Choosing moments to bound the energy of a 10-site piece of the triangular lattice in the Hubbard model

The sites, with one orbital each, lie on a triangular grid:

 1   2   3
   4       5   6
 7   8       9  10

The 13 nearest-neighbour bonds are 1–2–3, 5–6, 7–8, 9–10, 1–4, 2–4, 3–5, 4–7, 4–8, 5–9, 6–9 and 6–10. The Hamiltonian is H = −Σ tᵢⱼhᵢⱼ + U Σ nᵢ↑nᵢ↓, where hᵢⱼ = Σσ (c†ᵢσ cⱼσ + h.c.) hops along a bond. The hopping tᵢⱼ is 1.5 on 7–8, and 1 on the other bonds, with U = 4.

E₀ is the lowest energy of this finite lattice model with six electrons. Which of 12 families of constraints raise a lower bound on it most cheaply?

Bounds are rounded outwards (lower ones down, upper ones up), and in the table of candidates, shares between 1.5% and 2% are rounded down. Unless stated otherwise, gaps and percentages come from the printed numbers.

The one-electron levels are −2.821, −2.627, −1.492, −0.642, 0.388, 1, 1.242, 1.499, 1.500 and 1.952, so six free electrons close a shell below a gap of 0.850, at a total of −13.88. With the interaction, the best determinant found, which breaks spin symmetry with |n↑ − n↓| up to 0.57, gives E₀ ≤ −10.29145, and a Lanczos vector of spin 0 over 14,400 determinants gives E₀ ≤ −11.31292. Their difference, 1.02147, serves as the correlation energy.

A ground state makes the matrix ⟨A†B⟩ positive semidefinite for A, B in any list of operators, and has ⟨A†(Σnᵢ − 6)⟩ = 0, so the least ⟨H⟩ under these conditions is a lower bound. The first list has 1, cᵢσ, nᵢ, nᵢ↑nᵢ↓, cᵢ↑cᵢ↓, the spins Sᵢ and their adjoints. Averaging over spin rotations and the four permutations of the sites that preserve H leaves 224 unknown moments, and the bound is −13.88011, which up to rounding is no better than dropping the interaction. No state has the optimal moments found. They make site 2 empty, single and double with probabilities p₀ = 0.182, p₁ = 0.818 and p₂ = 0.000, for which Cauchy–Schwarz limits √(⟨h₁₂⟩² + ⟨h₂₃⟩² + ⟨h₂₄⟩²) to √(8p₁)(√p₀ + √p₂) = 1.09, yet they have √(1.224² + 1.119² + 0.862²) = 1.87.

At site 2 the equations of motion are
  [c₂↑, H] = −c₁↑ − c₃↑ − c₄↑ + 4n₂↓c₂↑,
  [n₂↓c₂↑, H] = 4n₂↓c₂↑ − (n₂↓c₁↑ − S⁻₂c₁↓ + c†₁↓c₂↑c₂↓) − (n₂↓c₃↑ − S⁻₂c₃↓ + c†₃↓c₂↑c₂↓) − (n₂↓c₄↑ − S⁻₂c₄↓ + c†₄↓c₂↑c₂↓).
They suggest some of these 12 candidates, each taken together with adjoints, spin-rotated images and i ↔ j:
- Hubbard operators: nᵢ↓cᵢ↑ on the 10 sites
- hops: Σσ c†ᵢσ cⱼσ on the 13 bonds
- triplet pairs: cᵢ↑cⱼ↑ on the 13 bonds
- spin-dressed electrons: Sᶻᵢcⱼ↑ + S⁻ᵢcⱼ↓ on the 13 bonds
- charge-dressed electrons: nᵢcⱼ↑ on the 13 bonds
- pair-dressed holes: c†ⱼ↓cᵢ↑cᵢ↓ on the 13 bonds
- spin-3/2 operators: S⁺ᵢcⱼ↓ on the 13 bonds
- spin twists: Sᵢ×Sⱼ on the 13 bonds
- distant spin dressings: Sᶻᵢcₖ↑ + S⁻ᵢcₖ↓ on the 10 pairs i, k two bonds apart
- distant hops: c†ᵢσ cₖσ′ on the 10 pairs i, k two bonds apart
- three-site operators: the spin-½ parts of c†cc, one factor per site, on the 15 connected triples
- three-site density matrices: ρ ⪰ 0 on the 15 connected triples

Each round tries every candidate left. The table gives the share of the remaining gap that it closes, and in brackets the moments that it adds. Of those that close at least 2% and a third of the round's largest share, the best per added moment is kept. A row ends when its family is kept, and too large means over 3500 moments. We stop after six rounds. Figures for sets whose bounds aren't printed use unrounded values.

candidate | round 1 | round 2 | round 3 | round 4 | round 5 | round 6
Hubbard operators | 74% (88)
hops | 22% (232) | 0% (214) | 10% (196) | 3% (196) | 4% (177) | 8% (131)
triplet pairs | 0% (35) | 0% (35) | 0% (35) | 0% (35) | 0% (35) | 0% (19)
spin-dressed electrons | 0% (295) | 76% (368)
charge-dressed electrons | 15% (290) | 63% (363) | 51% (566) | 36% (566) | 41% (711) | 38% (613)
pair-dressed holes | 63% (272) | 26% (370) | 25% (571) | 13% (571) | 13% (716) | 34% (597)
spin-3/2 operators | 0% (214) | 0% (194) | 27% (101)
spin twists | 0% (35) | 0% (35) | 0.2% (35) | 0% (35) | 0% (35) | 0% (19)
distant spin dressings | 0% (201) | 41% (270) | 43% (450) | 41% (422)
distant hops | 0% (238) | 0% (224) | 1.6% (193) | 0% (193) | 1% (166) | 1% (159)
three-site operators | 3% (1567) | 42% (1915) | 65% (2551) | 53% (2537) | too large | too large
three-site density matrices | 78% (719) | 66% (670) | 57% (551) | 41% (551) | 35% (523)

round | added | moments | largest block | seconds for the kept set | E₀ ≥ | gap/correlation energy
1 | Hubbard operators | 312 | 16 | 0.1 | −11.97993 | 65%
2 | spin-dressed electrons | 680 | 34 | 0.4 | −11.47367 | 16%
3 | spin-3/2 operators | 781 | 34 | 0.5 | −11.43005 | 11%
4 | distant spin dressings | 1203 | 48 | 1.2 | −11.38215 | 6.8%
5 | three-site density matrices | 1726 | 48 | 3.5 | −11.35822 | 4.4%
6 | charge-dressed electrons | 2339 | 66 | 8.1 | −11.34097 | 2.7%

The spin-dressed electrons work together with the Hubbard operators: they raise the bound by under 0.001 in round 1, but by 0.50626 in round 2. Once the Hubbard operators are in, the gain from three-site density matrices falls from 1.997 to 0.438. Leaving one family out of the final set multiplies its gap by 6.8 (Hubbard operators), 3.1 (spin-dressed electrons), 1.01 (spin-3/2 operators), 1.71 (distant spin dressings), 1.46 (three-site density matrices) and 1.61 (charge-dressed electrons).

Here are some uncertified moments of the optima found, beside the symmetry-averaged trial state's. Spin correlations are left out where the energy needn't fix them yet.

moment | round 1 | round 2 | round 6 | trial state
⟨n₁⟩ | 0.548 | 0.533 | 0.527 | 0.530
⟨n₂⟩ | 0.637 | 0.655 | 0.667 | 0.671
⟨n₃⟩ | 0.641 | 0.620 | 0.608 | 0.602
⟨n₄⟩ | 0.631 | 0.652 | 0.655 | 0.653
⟨n₅⟩ | 0.611 | 0.546 | 0.515 | 0.506
⟨n₁↑n₁↓⟩ | 0.010 | 0.017 | 0.021 | 0.022
⟨n₂↑n₂↓⟩ | 0.023 | 0.047 | 0.055 | 0.057
⟨n₃↑n₃↓⟩ | 0.008 | 0.018 | 0.021 | 0.022
⟨n₄↑n₄↓⟩ | 0.042 | 0.058 | 0.058 | 0.059
⟨n₅↑n₅↓⟩ | 0.019 | 0.027 | 0.027 | 0.028
⟨h₁₂⟩ | 1.057 | 1.067 | 1.080 | 1.088
⟨h₁₄⟩ | 0.877 | 0.814 | 0.772 | 0.763
⟨h₂₃⟩ | 0.851 | 0.956 | 0.991 | 0.996
⟨h₂₄⟩ | 0.784 | 0.740 | 0.725 | 0.720
⟨h₃₅⟩ | 0.927 | 0.762 | 0.698 | 0.672
⟨S₁·S₂⟩ | – | −0.144 | −0.154 | −0.162
⟨S₁·S₄⟩ | – | −0.092 | −0.080 | −0.079
⟨S₂·S₃⟩ | – | −0.157 | −0.159 | −0.160
⟨S₂·S₄⟩ | – | −0.078 | −0.075 | −0.071

The mean occupations per one-electron orbital, each rounded on its own, are:

level | round 1 | round 2 | round 6 | trial state
−2.821 | 1.890 | 1.931 | 1.919 | 1.919
−2.627 | 1.892 | 1.919 | 1.919 | 1.921
−1.492 | 1.458 | 1.666 | 1.778 | 1.801
−0.642 | 0.707 | 0.277 | 0.164 | 0.132
0.388 | 0.016 | 0.047 | 0.037 | 0.041
1.000 | 0.021 | 0.034 | 0.034 | 0.034
1.242 | 0.002 | 0.034 | 0.040 | 0.042
1.499 | 0.009 | 0.026 | 0.030 | 0.030
1.500 | 0.005 | 0.043 | 0.049 | 0.051
1.952 | 0.002 | 0.022 | 0.029 | 0.029

With the multipliers checked in interval arithmetic, the families kept give −11.34097 ≤ E₀ ≤ −11.31292. For other values of U, here is the bracket with the first list and Hubbard operators, and the share of it that one more family closes. Families that would need 1800 moments or more in the original model are left out.

U | −8 | −2 | 1 | 2 | 8 | 16
E₀ ≤ | −28.334 | −16.207 | −13.022 | −12.328 | −10.161 | −9.204
E₀ ≥ | −28.928 | −16.427 | −13.101 | −12.591 | −11.400 | −10.984
hops | 0% | 0% | 0% | 0% | 0.1% | 0.3%
triplet pairs | 0% | 0% | 0% | 0% | 0% | 0%
spin-dressed electrons | 22% | 57% | 77% | 77% | 73% | 71%
charge-dressed electrons | 49% | 61% | 70% | 68% | 60% | 60%
pair-dressed holes | 25% | 26% | 35% | 32% | 18% | 11%
spin-3/2 operators | 0% | 0% | 0% | 0% | 0% | 0%
spin twists | 0% | 0% | 0% | 0% | 0% | 0%
distant spin dressings | 8% | 30% | 52% | 50% | 25% | 17%
distant hops | 0% | 0% | 0% | 0% | 0% | 0%
three-site density matrices | 34% | 38% | 54% | 61% | 69% | 73%